How many s, p, d, f and g electrons does Pa²⁺ have?

The protactinium ion Pa²⁺ has 89 electrons and a fixed nucleus, with H = Σᵢ(−½∇ᵢ² − 91/rᵢ) + W (continuum, nonrelativistic, atomic units), where W sums 1/rᵢⱼ over 3916 pairs. Let n count the electrons with orbital angular momentum l. Bound ⟨n⟩ in an exact ground state, of energy E.

Bounds are rounded outwards (lower ones down, upper ones up). The gap and percentages come from the printed numbers.

The Hartree–Fock determinant [Rn] 5f³ ⁴I° gives E ≤ −25006. So for any number t, a lower bound L on H + tn gives, in the ground state, t⟨n⟩ ≥ L − E ≥ L + 25006. Smearing the 89 electrons to Gaussians of width s lowers their repulsion, and their difference from a screening charge (charges q shaped like exp(−r²/a²)) has a positive Coulomb energy. Dropping that square gives Onsager's inequality W ≥ Σᵢu(rᵢ) − D, with u(r) = maxₛ[Σq erf(r/√(a² + s²))/r − 1/(√(2π)s)] and D = ΣΣqq′/√(π(a² + a′²)). That leaves independent electrons, whose lowest levels we add up. At t = 0, (q, a) = (3.9, 0.024), (15.8, 0.088), (38.4, 0.28), (29.2, 0.9) gives D ≤ 9620.36 (the unrounded sum of self-energies near 253, 1132, 2101, 378 and cross terms near 762, 601, 143, 2333, 576, 1342). At a few radii, with one term for each Gaussian and the smeared electron's self-energy last, adding the terms as rounded:

r | best s | u(r) | screened charge 91 − ru
0.01 | 0.012 | 157 + 200 + 155 + 37 − 33 = 516 | 85.8
0.03 | 0.017 | 111 + 192 + 154 + 37 − 23 = 471 | 76.9
0.1 | 0.036 | 39.0 + 136.4 + 147.3 + 36.4 − 11.1 = 348.0 | 56.2
0.3 | 0.084 | 13.0 + 52.6 + 109.2 + 35.2 − 4.7 = 205.3 | 29.4
1 | 0.30 | 3.90 + 15.80 + 38.38 + 25.23 − 1.33 = 81.98 | 9.0
3 | 1.2 | 1.30 + 5.26 + 12.79 + 9.69 − 0.33 = 28.71 | 4.9

Lower bounds on the filled levels of −½∇² − 91/r + u are 1s² −3640.72, 2s² −635.69, 2p⁶ −616.61, 3s² −162.15, 3p⁶ −152.44, 3d¹⁰ −133.81, 4s² −41.84, 4p⁶ −37.29, 4d¹⁰ −28.70, 4f¹⁴ −16.82, 5s² −10.00, 5p⁶ −8.20, 5d¹⁰ −5.03, 6s² −2.39, 6p⁶ −1.91, 5f³ −1.47, so E ≥ −15799.57 − 9620.36 ≥ −25420. That gap, 414 or 1.7% of the upper bound's size, gets divided by t, so t can't be small, while a large t distorts the atom.

The term tn shifts every level of one l by t, so t > 0 bounds the count from below and t < 0 from above. Each time the screening is refitted and the levels are refilled. An l that the determinant leaves empty is only lowered. The table has the best t tried from a round series, and, if that gives information, a smaller and a larger one.

l | t | L | count
s | 100 | −24719 | ≥ 2.8
s | 200 | −24191 | ≥ 4.0
s | 500 | −22991 | ≥ 4.0
s | −20 | −25906 | ≤ 45.0
s | −50 | −27043 | ≤ 40.8
s | −100 | −29608 | ≤ 46.1
p | 70 | −24303 | ≥ 10.0
p | 150 | −23343 | ≥ 11.0
p | 300 | −22350 | ≥ 8.8
p | −20 | −26235 | ≤ 61.5
p | −50 | −27796 | ≤ 55.8
p | −100 | −31105 | ≤ 61.0
d | 70 | −24349 | ≥ 9.3
d | 150 | −23550 | ≥ 9.7
d | 300 | −23422 | ≥ 5.2
d | −20 | −26301 | ≤ 64.8
d | −50 | −28005 | ≤ 60.0
d | −100 | −31383 | ≤ 63.8
f | 3000 | −25080 | ≥ −0.1 (no information)
f | −20 | −26144 | ≤ 56.9
f | −50 | −27537 | ≤ 50.7
f | −100 | −30505 | ≤ 55.0
g | −15 | −25657 | ≤ 43.4
g | −30 | −26108 | ≤ 36.8
g | −70 | −27931 | ≤ 41.8

With the s levels lowered by 50, (q, a) = (4.5, 0.026), (18.1, 0.098), (35.2, 0.31), (23.7, 4.9) gives D ≤ 7291.91 and, per electron, the lower bounds 1s² −3727.97, 2s² −722.38, 2p⁶ −653.24, 3s² −247.89, 3p⁶ −188.23, 3d¹⁰ −169.85, 4s² −123.89, 5s² −85.46, 6s² −69.94, 4p⁶ −69.39, 7s² −62.03, 4d¹⁰ −60.99, 8s² −57.50, 9s² −54.74, 10s² −53.03, 11s² −51.98, 12s² −51.35, 13s² −50.98, 14s² −50.75, 15s² −50.60, 16s² −50.49, 17s² −50.41, 18s² −50.35, 19s² −50.30, 20s² −50.26, 21s² −50.23, 22s² −50.20, 23s² −50.18, 24s² −50.16, 25s² −50.15, 26s −50.13, so H + tn ≥ −19750.13 − 7291.91 ≥ −27043. Compared with t = 0, the filling has 2 more in 7s, 2 more in 8s, 2 more in 9s, 2 more in 10s, 2 more in 11s, 2 more in 12s, 2 more in 13s, 2 more in 14s, 2 more in 15s, 2 more in 16s, 2 more in 17s, 2 more in 18s, 2 more in 19s, 2 more in 20s, 2 more in 21s, 2 more in 22s, 2 more in 23s, 2 more in 24s, 2 more in 25s and 1 more in 26s, with 14 fewer in 4f, 6 fewer in 5p, 10 fewer in 5d, 3 fewer in 5f and 6 fewer in 6p. Hence the s count is ≤ (−27043 + 25006)/(−50) ≤ 40.8.

With the d levels raised by 150, (q, a) = (4.6, 0.026), (16.8, 0.1), (30.4, 0.28), (34, 0.96) gives D ≤ 8608.96 and, per electron, the lower bounds 1s² −3663.96, 2s² −657.04, 2p⁶ −638.39, 3s² −179.05, 3p⁶ −169.60, 4s² −54.13, 4p⁶ −49.65, 4f¹⁴ −29.79, 5s² −16.29, 5p⁶ −14.31, 5f¹⁴ −6.11, 6s² −4.57, 6p⁶ −3.84, 7s² −1.87, 3d¹⁰ −1.82, 7p⁶ −1.64, 5g −1.56, so H + tn ≥ −14940.76 − 8608.96 ≥ −23550. Compared with t = 0, the filling has 11 more in 5f, 1 more in 5g, 2 more in 7s and 6 more in 7p, with 10 fewer in 4d and 10 fewer in 5d. Hence the d count is ≥ (−23550 + 25006)/150 ≥ 9.7.

With the f levels lowered by 50, (q, a) = (5.5, 0.029), (22, 0.12), (30.1, 0.34), (29, 1.5) gives D ≤ 8276.50 and, per electron, the lower bounds 1s² −3668.69, 2s² −660.41, 2p⁶ −641.60, 3s² −182.90, 3p⁶ −173.32, 3d¹⁰ −155.35, 4f¹⁴ −84.96, 5f¹⁴ −60.83, 4s² −59.50, 4p⁶ −55.02, 6f¹⁴ −53.00, 7f¹¹ −51.00, so H + tn ≥ −19260.20 − 8276.50 ≥ −27537. Compared with t = 0, the filling has 11 more in 5f, 14 more in 6f and 11 more in 7f, with 10 fewer in 4d, 2 fewer in 5s, 6 fewer in 5p, 10 fewer in 5d, 2 fewer in 6s and 6 fewer in 6p. Hence the f count is ≤ (−27537 + 25006)/(−50) ≤ 50.7.

Taking the best rows, and that each count lies between 0 and 89:

l | determinant | certified
s | 2 + 2 + 2 + 2 + 2 + 2 | 4.0 to 40.8
p | 6 + 6 + 6 + 6 + 6 | 11.0 to 55.8
d | 10 + 10 + 10 | 9.7 to 60.0
f | 14 + 3 | 0.0 to 50.7
g | 0 | 0.0 to 36.8

The lower bounds account for 24.7 of the 89 electrons, or 28%. The table shows a positive mean count for s, p and d, and leaves that open for f and g.